A trion with unlike holes: a moment bootstrap for the energy, and which identities to add

Particles 1, 2 and 3 move with masses 10, 200 and 1 and charges 1, 1 and −1, and their centre of mass is at rest. The distances of 1 and 2 from 3 are a and b, and from each other u. Throughout, ∇² stands for Σ∇ᵢ²/mᵢ and ∇f·∇g for Σ∇ᵢf·∇ᵢg/mᵢ, summed over the moving particles. E is the ground-state energy. In units with ħ = 1, in which the Coulomb energy of unit charges at unit distance is 1,
  H = −∇²/2 + V, with V = −1/a − 1/b + 1/u.
A large variational calculation gives E ≈ −0.53772 (computed), and the continuum starts at −100/201. The task is to prove a lower bound without a basis set.

The configurations are |a − b| ≤ u ≤ a + b. The cosines of the triangle's angles at 1, 2 and 3 are c₁ = (a² + u² − b²)/(2au), c₂ = (b² + u² − a²)/(2bu) and c = (a² + b² − u²)/(2ab). The lowest state is unique and has no nodes, so it is a function of a, b and u. With Δ = ∇²,
  |∇a|² = 11/10, |∇b|² = 201/200, |∇u|² = 21/200, ∇a·∇b = c, ∇a·∇u = c₁/10, ∇b·∇u = c₂/200, Δa = 11/(5a), Δb = 201/(100b), Δu = 21/(100u).

Let ψ be the lowest state, ⟨X⟩ the mean of X with weight |ψ|², and g = ∇ ln ψ. For any function f, ⟨f(H − E)⟩ = 0, which after integrating by parts reads
  ⟨f|g|²/2 + f(V − E) − Δf/4⟩ = 0.
For any vector field Y, integrating by parts gives
  ⟨Y·g + div Y/2⟩ = 0,
where div(h∇v) = ∇h·∇v + hΔv. Here Y and ∇f must stay bounded near the charges, have no jumps, and grow at most like a power, so that no boundary term is left. The bootstrap keeps a few of these identities, forgets that they come from a wave function, and allows any probability distribution of the configuration and of g that satisfies them. The bound is the lowest energy of any allowed distribution. An identity that this distribution already satisfies can't improve it alone. One that it violates may not either, if other distributions tie with it. To prove a bound, add the identities with multipliers, so that f and Y become sums, and κ multiplies the virial theorem, ⟨|g|²/2 − V′/2⟩ = 0, where V′ is the derivative of V with respect to a dilation, which multiplies each term by its degree in length. Completing the square in g gives
  ⟨f(V − E) − κV′/2 − Δf/4 + div Y/2 − |Y|²/(2(f + κ))⟩ ≤ 0, provided that f ≥ 0 and f + κ ≥ 0.
So if the function in these brackets is nowhere negative with E₀ in place of E, then (E − E₀)⟨f⟩ ≥ 0, and E ≥ E₀. “Proved” means that this was verified rigorously for all configurations by Bernstein subdivision. Proved bounds are rounded down, and the gaps and their percentages come from the bounds and E as printed. Limits are for ε → 0⁺, and a vanishing probability can still add to a mean that is large there. The distributions are rounded, so they meet even the kept identities only to within about 3% of their terms.

Each round scans a list of 30 simple identities for single additions, taking each f with its matching Y. It also looks for groups, by adding all the identities up to some degree and, if they gain, dropping the least useful in turn. It sets aside additions that gain too little, are numerically doubtful, or would bring more than 8 new identities or 20 in all. Of the rest it keeps the one with the largest estimate of ln(old gap/new gap)/(n + 1), even if another has a better bound. Here n is the number of identities added, and the gap is to the computed E. Any other additions shown are picked afterwards, and only if their bounds are worse and don't nearly tie. The tests on the distributions also come afterwards, and play no part in the choice.

Start with (1), (2) and (3):
  (1) f = 1: ⟨|g|²⟩/2 − ⟨1/a⟩ − ⟨1/b⟩ + ⟨1/u⟩ − E = 0.
  (2) Y = ∇a: ⟨∇a·g⟩ + 11⟨1/a⟩/10 = 0.
  (3) Y = ∇b: ⟨∇b·g⟩ + 201⟨1/b⟩/200 = 0.
With f = 1 and Y = 0.91∇a + ∇b, E ≥ −1.87 is proved, which leaves a gap of 1.3 to the computed E.
The allowed distribution with the lowest energy is about this one (computed), which no wave function has:
  probability 1 at a = 1/ε + 2, b = 2, u = 1/ε (particle 1 far away, in line on the same side of 3), with g = −0.91∇a − ∇b
  probability 1.8ε at a = ε, b = 2 + ε, u = 2 (particle 1 at 3, in line on the same side of 3), with g = −0.91∇a − ∇b
  probability 1.4ε at a = 2 + ε, b = ε, u = 2 (particle 2 at 3, in line on the same side of 3), with g = −0.91∇a − ∇b

Round 1. Some of the candidate identities, tested on this distribution with E = −1.87:
  (4) f = a: ⟨a|g|²⟩/2 − 11⟨1/a⟩/20 − 1 − ⟨a/b⟩ + ⟨a/u⟩ − E⟨a⟩ = 0.
    Here the left side tends to +∞.
  (5) Y = a∇a: ⟨a∇a·g⟩ + 33/20 = 0.
    Here the left side tends to −∞.
  (6) Y = a∇b: ⟨a∇b·g⟩ + 201⟨a/b⟩/200 + ⟨c⟩/2 = 0.
    Here the left side tends to −∞.
  (7) f = u: ⟨u|g|²⟩/2 − 21⟨1/u⟩/400 + 1 − ⟨u/a⟩ − ⟨u/b⟩ − E⟨u⟩ = 0.
    Here the left side tends to +∞.
  (8) Y = u∇b: ⟨u∇b·g⟩ + 201⟨u/b⟩/200 + ⟨c₂⟩/400 = 0.
    Here the left side tends to −∞.
  (9) Y = b∇a: ⟨b∇a·g⟩ + 11⟨b/a⟩/10 + ⟨c⟩/2 = 0.
    Here the left side is −4.00 + 3.96 + 0.50 ≈ 0.46.
  (10) Y = b∇b: ⟨b∇b·g⟩ + 603/400 = 0.
    Here the left side is −3.83 + 1.51 ≈ −2.32.
  (11) Y = ∇u: ⟨∇u·g⟩ + 21⟨1/u⟩/200 = 0.
    Here the left side is −0.0860 + 0 ≈ −0.0860.
  (12) The virial theorem, from ⟨[H, G]⟩ = 0 for the generator G of dilations: ⟨|g|²⟩/2 − ⟨1/a⟩/2 − ⟨1/b⟩/2 + ⟨1/u⟩/2 = 0.
    Here the left side is 1.87 − 0.90 − 0.95 + 0 ≈ 0.02.
Adding identities to those kept so far would give (computed):
  (4), (5) and (6): no gain (meaning under about 1% of what is left to gain)
  (4), (7), (8), (9) and (10): E ≥ −0.70
  (11): no gain
  (12): no gain
Keep (4), (7), (8), (9) and (10). Leaving one of them out would give, for example (computed):
  (4), (7), (8) and (9) alone: no gain
With f = 1 + a + 3.703u and Y = (1.6 + 3.38b)∇a + (3.3 − 3.8b + 4.68u)∇b, E ≥ −0.709 is proved, which leaves a gap of 0.17.
The allowed distribution with the lowest energy is about this one (computed), which no wave function has:
  probability 0.54 at a = 0.6, b = 1.45, u = 1.49 (82° apart as seen from 3), with g = −0.913∇a − 0.669∇b
  probability 0.46 at a = 2.67, b = 0.73, u = 1.94 (in line on the same side of 3), with g = −0.375∇a − 0.885∇b
  probability 0.8ε² at a = 1/ε², b = 1/ε² + 1/ε, u = 1/ε (both far away, in line on the same side of 3), with g = −3.38∇a + 3.8∇b
  probability 0.78ε² at a = 1/ε + ε, b = ε, u = 1/ε (particle 2 at 3, particle 1 far away, in line on the same side of 3), with g = −0.995∇b
  probability 0.65ε² at a = 1/ε, b = 1/ε² + 1/ε, u = 1/ε² (both far away, in line on the same side of 3), with g = −0.913∇a − 0.24∇b
  probability 0.058ε at a = 0.25, b = 1/ε + 0.25, u = 1/ε (particle 2 far away, in line on the same side of 3), with g = −0.913∇a − 0.24∇b

Round 2. Some of the candidate identities, tested on this distribution with E = −0.709:
  (13) Y = u∇a: ⟨u∇a·g⟩ + 11⟨u/a⟩/10 + ⟨c₁⟩/20 = 0.
    Here the left side is −2.92 + 2.10 + 0.03 ≈ −0.79.
  (5) as above.
    Here the left side is −1.88 + 1.65 ≈ −0.23.
  (6) as above.
    Here the left side is −1.46 + 2.70 + 0.27 ≈ 1.51.
  (12) as above.
    Here the left side is 0.784 − 0.536 − 0.501 + 0.300 ≈ 0.047.
  (11) as above.
    Here the left side is −0.0300 + 0.0630 ≈ 0.0330.
Adding identities to those kept so far would give (computed):
  (5), (6) and (13): E ≥ −0.615
  (12): no gain
  (11): E ≥ −0.699
  (6): E ≥ −0.655
Keep (5), (6) and (13). Leaving one of them out would give, for example (computed):
  (5) and (13) alone: E ≥ −0.672
  (6) and (13) alone: E ≥ −0.651
With f = 1 + 0.06a + 1.2u and Y = (1 − 0.6a + 0.56b + 0.6u)∇a + (1.1 + 0.7a − 0.6b + 0.6u)∇b, E ≥ −0.618 is proved, which leaves a gap of 0.080.

Round 3. Some of the candidate identities:
  (14) Y = u∇u: ⟨u∇u·g⟩ + 63/400 = 0.
  (15) f = a²: ⟨a²|g|²⟩/2 − 33/20 − ⟨a²/b⟩ + ⟨a²/u⟩ − ⟨a⟩ − E⟨a²⟩ = 0.
  (16) Y = a²∇a: ⟨a²∇a·g⟩ + 11⟨a⟩/5 = 0.
  (17) Y = a²∇b: ⟨a²∇b·g⟩ + 201⟨a²/b⟩/200 + ⟨ac⟩ = 0.
  (18) Y = b∇u: ⟨b∇u·g⟩ + 21⟨b/u⟩/200 + ⟨c₂⟩/400 = 0.
Adding identities to those kept so far would give (computed):
  (12): no gain
  (11): E ≥ −0.611
  (11) and (14): E ≥ −0.589
  (15), (16) and (17): E ≥ −0.598
  (14): E ≥ −0.603
  (18): no gain
Keep (11) and (14). With f = 1 + 0.23a + 2.574u and Y = (1.55 − 1.1a + 1.24b + 1.1u)∇a + (1.46 + 1.3a − 1.2b + 1.5u)∇b + (3.5u − 6)∇u, E ≥ −0.591 is proved, which leaves a gap of 0.053.

Round 4. Some of the candidate identities:
  (19) f = b²: ⟨b²|g|²⟩/2 − 603/400 − ⟨b²/a⟩ + ⟨b²/u⟩ − ⟨b⟩ − E⟨b²⟩ = 0.
  (20) Y = b²∇a: ⟨b²∇a·g⟩ + 11⟨b²/a⟩/10 + ⟨bc⟩ = 0.
Adding identities to those kept so far would give (computed):
  (12): no gain
  (12), (15), (16), (17), (19) and (20): E ≥ −0.561
  (18): no gain
Keep (12), (15), (16), (17), (19) and (20). Leaving one of them out would give, for example (computed):
  (15), (16), (17), (19) and (20) alone: E ≥ −0.566
With f = 1 + 0.06a + 1.286u + 0.4a² + 0.297b², Y = (2.08 + 0.09a + 0.91b + 0.1u + 0.02a² + 0.3b²)∇a + (2.02 + 0.7a − 0.2b + 0.64u + 0.4a²)∇b + (4.7u − 10.5)∇u and κ = 2, E ≥ −0.563 is proved, which leaves a gap of 0.025.
One more round was tried, but did not end in a better proved bound.

With 19 identities, the gap is 1.9% of the first one, and 63% of the binding energy.